Relaxation rate of a birth–death process with pairwise autocatalysis

A count n = 0, 1, 2, … rises by one at rate b(n) = 16 + 0.5n + 0.1n(n − 1) (inflow + division + pairwise autocatalysis) and falls by one at rate d(n) = n + 0.5n(n − 1) + 0.02n(n − 1)(n − 2) (decay + pairwise competition + three-body loss). Bound the generator's gap Δ, with no cut-off on n.

Bounds are rounded outwards (lower ones down, upper ones up), and the constant B in Hardy's inequality is rounded up. Percentages come from the printed bounds.

For any observable f, the differences f(n+1) − f(n) decay under a tridiagonal matrix whose row n is −d(n), a(n) = b(n) + d(n+1), −b(n+1). Constants drop out, so its lowest level is Δ. A positive trial vector with successive ratios v(n) gives Chen's Barta-type bound Δ ≥ inf κ(n), κ = a(n) − d(n)/v(n−1) − b(n+1)v(n).
With v = 1, κ = 0.06n² + 0.74n + 0.5, and runs 0.5, 1.3, 2.22, 3.26, 4.42, 5.7, …. Its least value is at n = 0, so Δ ≥ 1/2.

From π(n+1)/π(n) = b(n)/d(n+1), the equilibrium π runs 0.00043, 0.0069, 0.038, 0.106, 0.184, 0.218, 0.191, 0.130, 0.072, 0.034, 0.013, 0.0047, …, with median 5. Hardy's inequality gives Δ ≥ 1/(4B), where B is the largest product of a tail's probability and the resistance Σ1/(πb) between it and the median. From the unrounded π, the largest on each side are 0.1515 × 0.8030 for n ≤ 3 and 0.2563 × 0.4624 for n ≥ 7. So Δ ≥ 1/(4 × 0.122) ≥ 2.04.

To force κ ≥ x, take p(n) = b(n+1)v(n) from the pivots p(n) = a(n) − x − b(n)d(n)/p(n−1):
n | b | d | a | p at x = 5.6, rounded down | at 5.7, up
0 | 16 | 0 | 17 | 11.4 | 11.3
1 | 16.5 | 1 | 19.5 | 12.45 | 12.34
2 | 17.2 | 3 | 23.32 | 13.57 | 13.44
3 | 18.1 | 6.12 | 28.58 | 14.81 | 14.64
4 | 19.2 | 10.48 | 35.4 | 16.21 | 15.96
5 | 20.5 | 16.2 | 43.9 | 17.81 | 17.4
6 | 22 | 23.4 | 54.2 | 19.69 | 18.92
7 | 23.7 | 32.2 | 66.42 | 22.06 | 20.39
8 | 25.6 | 42.72 | 80.68 | 25.5 | 21.35
9 | 27.7 | 55.08 | 97.1 | 31.66 | 19.94
10 | 30 | 69.4 | 115.8 | – | 5.687
11 | 32.5 | 85.8 | 136.9 | – | −359.1
As p(9) ≥ b(10), continue with v = 1. Then κ(10 + j) − 5.6 ≥ 0.06j² + 1.94j + 8.3 ≥ 0, so Δ ≥ 5.6. The pivot −359.1 shows that a finite block has a level at or below 5.7, so Δ ≤ 5.7.

The same two tests, with x optimized:
pivots kept | tail v | Δ ≥ | Δ ≤ | width over the best upper bound | seconds
2 | 1 | 1.25 | 14.1 | 227% | 0.05
5 | 1 | 3.70 | 8.63 | 87% | 0.04
7 | 1 | 4.99 | 6.75 | 31% | 0.03
9 | 1 | 5.54 | 5.93 | 6.9% | 0.04
11 | 1 | 5.649 | 5.702 | 0.94% | 0.04
14 | 1 | 5.66164 | 5.66275 | 0.020% | 0.03
16 | 1 | 5.66183 | 5.66189 | 0.0011% | 0.04

So 5.66183 ≤ Δ ≤ 5.66189, a width of 0.0011% of the upper bound. Hardy reaches 36% of that bound, and v = 1 reaches 8.8%. The test function n has ⟨b⟩/Var n ≈ 21.4/3.45, about 1.10 times that bound (uncertified).